An electron in an island with two mirror planes and 12 facets

In nm, the crystal is cut out by z ≥ 0, y ≤ 4, z ≤ 3, x + y ≤ 6, x + z ≤ 6 and y + 2z ≤ 9, with their images under sign changes of x and y. Bound the lowest eigenvalue λ of the continuum −∇² with hard walls, and the confinement energy 38.1λ/m meV for an effective mass of m = 0.04 electron masses.

Bounds are rounded outwards (lower ones down, upper ones up). Gaps, percentages and energies in meV come from the printed bounds.

facet | copies | corners | area | distance from (0, 0, 3/2) | copies×area/distance
z = 0 | 1 | (−2, −4, 0), (2, −4, 0), (6, 0, 0), (2, 4, 0), (−2, 4, 0), (−6, 0, 0) | 64 | 3/2 | 128/3
y = 4 | 2 | (−2, 4, 0), (−2, 4, 5/2), (2, 4, 5/2), (2, 4, 0) | 10 | 4 | 5
z = 3 | 1 | (−3, −3, 3), (3, −3, 3), (3, 3, 3), (−3, 3, 3) | 36 | 3/2 | 24
x + y = 6 | 4 | (6, 0, 0), (2, 4, 0), (2, 4, 5/2), (3, 3, 3) | 29√2/4 | 3√2 | 29/3
x + z = 6 | 2 | (6, 0, 0), (3, 3, 3), (3, −3, 3) | 9√2 | 9√2/4 | 8
y + 2z = 9 | 2 | (−3, 3, 3), (3, 3, 3), (2, 4, 5/2), (−2, 4, 5/2) | 5√5/2 | 6√5/5 | 25/6

The volume is 32 + 80/3 + 18 + 58 + 27 + 10 = 515/3, and a ball of that volume has a lower level (Faber–Krahn), so λ ≥ 0.8302. A trial state that is constant on scaled copies of the surface gives λ ≤ π²Σ(area/distance)/(3×volume) ≈ π²×93.500/(3×171.67), at most 1.792.

The section at height z has the area S = 64 − 2z² for 0 ≤ z ≤ 5/2 and 54 + 24z − 10z² for 5/2 ≤ z ≤ 3. By Faber–Krahn in the plane it costs at least V = (2.4048255…)²π/S, so the lowest level of −f″ + Vf is a lower bound. With each slab's least V, integrate −f″ + Vf = 1.4f downwards from f(3) = 0:

down to z | largest S | V ≥ | −f′/f
2.8 | 42.80 | 0.424 | 4.93
2.6 | 48.80 | 0.372 | 2.36
2.4 | 52.48 | 0.346 | 1.45
2.2 | 54.32 | 0.334 | 0.955
2 | 56.00 | 0.324 | 0.617
1.8 | 57.52 | 0.315 | 0.353
1.6 | 58.88 | 0.308 | 0.122
1.4 | 60.08 | 0.302 | −0.098
1.2 | 61.12 | 0.297 | −0.329
1 | 62.00 | 0.293 | −0.593
0.8 | 62.72 | 0.289 | −0.931
0.6 | 63.28 | 0.287 | −1.43
0.4 | 63.68 | 0.285 | −2.33
0.2 | 63.92 | 0.284 | −4.83
0 | 64.00 | 0.283 | −275

With no node, λ ≥ 1.4. Among states even under x → −x and y → −y, Liu's Crouzeix–Raviart bound (10823 faces) puts the first two levels above 1.26 and 2.11. Given the second, Lehmann–Goerisch turns each Ritz upper bound into a lower one, here with polynomials on 84 tetrahedra:

degree | functions | lower | upper | gap/upper | time
2 | 100 | 1.369 | 1.458 | 6.1% | 20 ms
3 | 348 | 1.4265 | 1.4287 | 0.15% | 40 ms
4 | 840 | 1.42775 | 1.42810 | 0.025% | 90 ms
6 | 2892 | 1.427969 | 1.428015 | 0.0032% | 0.4 s

With 1.427969 ≤ λ ≤ 1.428015, the energy is 1360.14 to 1360.19 meV, of which Faber–Krahn proves 58% and the slices 98%. The lowest level that is odd under x → −x lies in [1.92124, 1.92214], by the same method, so it is 469.79 to 470.70 meV higher. The lowest level that is odd under y → −y lies in [1.9424, 1.9438], by the same method, so it is 489.9 to 491.4 meV higher.